Choosing moments to bound the energy of a seven-site cluster with 11 bonds in the Hubbard model

The seven sites have one orbital each, and the 11 bonds are 1–2–…–7, 1–6, 2–6, 2–7, 3–7 and 5–7. The Hamiltonian is H = −t Σ hᵢⱼ + U Σ nᵢ↑nᵢ↓, where hᵢⱼ = Σσ (c†ᵢσ cⱼσ + h.c.) hops along a bond. Here t = 1 and U = 3, so energies are in units of t.

E₀ is the lowest energy of this finite lattice model with nine electrons. Which of nine families of constraints raise a lower bound on it most cheaply?

Bounds are rounded outwards (lower ones down, upper ones up). Unless stated otherwise, gaps and percentages come from the printed numbers.

The one-electron levels are −3.361, −1.167, −0.618, 0, 1.529, 1.618 and 2, so nine free electrons leave an open shell, with one in the orbital at 1.529, at a total of −8.76. With the interaction, the best determinant found gives E₀ ≤ −0.3064, and a Lanczos vector of spin 1/2 over 735 determinants gives E₀ ≤ −0.8810. Their difference, 0.5746, serves as the correlation energy.

A ground state chosen with total Sᶻ = ½ makes the matrix ⟨A†B⟩ positive semidefinite for A, B in any list of operators, and has ⟨A†(Σnᵢ − 9)⟩ = ⟨A†(Sᶻ − ½)⟩ = 0, so the least ⟨H⟩ under these conditions is a lower bound. The first list has 1, cᵢσ, nᵢ, nᵢ↑nᵢ↓, cᵢ↑cᵢ↓, the spins Sᵢ and their adjoints. Averaging over the symmetry (2↔6, 3↔5) leaves 178 unknown moments, and the bound is −2.7650. No state has the optimal moments found. They make site 2 empty, single and double with probabilities p₀ = 0.000, p₁ = 0.928 and p₂ = 0.072, for which Cauchy–Schwarz limits √(⟨h₁₂⟩² + ⟨h₂₃⟩² + ⟨h₂₆⟩² + ⟨h₂₇⟩²) to √(8p₁)(√p₀ + √p₂) = 0.73, yet they have √(0.535² + 1.010² + 1.038² + 0.384²) = 1.59.

At site 3 the equations of motion are
  [c₃↑, H] = −c₂↑ − c₄↑ − c₇↑ + 3n₃↓c₃↑,
  [n₃↓c₃↑, H] = 3n₃↓c₃↑ − (n₃↓c₂↑ − S⁻₃c₂↓ + c†₂↓c₃↑c₃↓) − (n₃↓c₄↑ − S⁻₃c₄↓ + c†₄↓c₃↑c₃↓) − (n₃↓c₇↑ − S⁻₃c₇↓ + c†₇↓c₃↑c₃↓).
They suggest some of these nine candidates, each taken together with adjoints, spin-rotated images and i ↔ j:
- Hubbard operators: nᵢ↓cᵢ↑ on the 7 sites
- bond hops: c†ᵢσ cⱼσ′ on the 11 bonds
- bond pairs: cᵢσ cⱼσ′ on the 11 bonds
- spin-dressed electrons: Sᶻᵢcⱼ↑ + S⁻ᵢcⱼ↓ on the 11 bonds
- pair-dressed holes: c†ⱼ↓cᵢ↑cᵢ↓ on the 11 bonds
- electron triples: cᵢ↑cᵢ↓cⱼ↑ on the 11 bonds
- spin twists: Sᵢ×Sⱼ on the 11 bonds
- distant spin dressings: Sᶻᵢcₖ↑ + S⁻ᵢcₖ↓ on the 9 pairs i, k two bonds apart
- three-site density matrices: ρ ⪰ 0 on the 18 connected triples

Each round tries every candidate left. The table gives the share of the remaining gap that it closes, and in brackets the moments that it adds. Of those that close at least 2% and a third of the round's largest share, the best per added moment is kept. A row ends when its family is kept. We stop after six rounds. Figures for sets whose bounds aren't printed use unrounded values.

candidate | round 1 | round 2 | round 3 | round 4 | round 5 | round 6
Hubbard operators | 68% (74)
bond hops | 69% (486) | 21% (464) | 11% (367) | 4% (304) | 6% (191) | 8% (191)
bond pairs | 9% (252) | 0% (230) | <0.1% (189) | 0% (189) | 1% (104) | 1% (104)
spin-dressed electrons | 0% (377) | 59% (441)
pair-dressed holes | 28% (314) | 11% (402) | 19% (650) | 16% (811) | 30% (575)
electron triples | 0% (324) | 0% (300) | <0.1% (270) | 0.1% (270) | 0.3% (118) | 2% (102)
spin twists | 0% (96) | 0% (96) | 0.2% (81) | 0% (62) | 0% (32) | 0% (32)
distant spin dressings | 0% (288) | 17% (345) | 42% (618)
three-site density matrices | 66% (1607) | 43% (1539) | 38% (1276) | 28% (1178)

round | added | moments | largest block | seconds for the kept set | E₀ ≥ | gap/correlation energy
1 | Hubbard operators | 252 | 14 | 0.1 | −1.4930 | 107%
2 | spin-dressed electrons | 693 | 21 | 0.9 | −1.1320 | 44%
3 | distant spin dressings | 1311 | 32 | 2.9 | −1.0264 | 25%
4 | three-site density matrices | 2489 | 32 | 13 | −0.9853 | 18%
5 | pair-dressed holes | 3064 | 43 | 17 | −0.9538 | 13%
6 | bond hops | 3255 | 43 | 20 | −0.9482 | 12%

The spin-dressed electrons work together with the Hubbard operators: they raise the bound by under 0.001 in round 1, but by 0.3610 in round 2. Once the Hubbard operators are in, the gain from bond hops falls from 1.291 to 0.130. Leaving one family out of the final set multiplies its gap by 2.7 (Hubbard operators), 3.0 (spin-dressed electrons), 1.57 (distant spin dressings), 1.53 (three-site density matrices), 1.46 (pair-dressed holes) and 1.08 (bond hops).

Here are some uncertified moments of the optima found, beside the symmetry-averaged trial state's. Spin correlations are left out where the energy needn't fix them yet.

moment | round 1 | round 2 | round 6 | trial state
⟨n₁⟩ | 1.324 | 1.314 | 1.281 | 1.245
⟨n₂⟩ | 1.242 | 1.239 | 1.231 | 1.234
⟨n₃⟩ | 1.284 | 1.289 | 1.316 | 1.341
⟨n₄⟩ | 1.383 | 1.364 | 1.374 | 1.373
⟨n₇⟩ | 1.241 | 1.267 | 1.250 | 1.234
⟨n₁↑n₁↓⟩ | 0.339 | 0.338 | 0.322 | 0.304
⟨n₂↑n₂↓⟩ | 0.268 | 0.286 | 0.286 | 0.290
⟨n₃↑n₃↓⟩ | 0.318 | 0.343 | 0.369 | 0.393
⟨n₄↑n₄↓⟩ | 0.407 | 0.403 | 0.415 | 0.420
⟨n₇↑n₇↓⟩ | 0.275 | 0.317 | 0.313 | 0.312
⟨h₁₂⟩ | 0.810 | 0.815 | 0.876 | 0.967
⟨h₂₃⟩ | 0.746 | 0.724 | 0.686 | 0.626
⟨h₂₆⟩ | 0.388 | 0.352 | 0.200 | 0.009
⟨h₂₇⟩ | 0.533 | 0.535 | 0.608 | 0.694
⟨h₃₄⟩ | 1.018 | 1.048 | 1.047 | 1.078
⟨h₃₇⟩ | 0.734 | 0.743 | 0.698 | 0.673
⟨S₁·S₂⟩ | – | −0.109 | −0.130 | −0.172
⟨S₂·S₃⟩ | – | −0.053 | −0.038 | −0.017
⟨S₂·S₆⟩ | – | −0.002 | 0.028 | 0.065
⟨S₂·S₇⟩ | – | −0.019 | −0.036 | −0.050
⟨S₃·S₄⟩ | – | −0.185 | −0.155 | −0.163
⟨S₃·S₇⟩ | – | −0.088 | −0.066 | −0.052

With the multipliers checked in interval arithmetic, the families kept give −0.9482 ≤ E₀ ≤ −0.8810. For other values of U, here is the bracket with the first list and Hubbard operators, and the share of it that one more family closes.

U | −8 | −2 | 1 | 2 | 4 | 8 | 16
E₀ ≤ | −36.455 | −14.906 | −5.948 | −3.338 | 1.472 | 10.261 | 26.795
E₀ ≥ | −37.712 | −15.302 | −6.083 | −3.727 | 0.671 | 9.010 | 25.225
bond hops | 8% | 26% | 21% | 22% | 20% | 16% | 13%
bond pairs | 0% | 0% | 0% | 0% | 0% | 0% | 0%
spin-dressed electrons | 15% | 36% | 61% | 59% | 59% | 60% | 60%
pair-dressed holes | 12% | 22% | 27% | 17% | 8% | 3% | 1%
electron triples | 0% | 0% | 0% | 0% | 0% | 0% | 0%
spin twists | 0% | 0% | 0% | 0% | 0% | 0% | 0%
distant spin dressings | 1% | 7% | 29% | 22% | 14% | 13% | 12%
three-site density matrices | 55% | 52% | 39% | 41% | 43% | 46% | 50%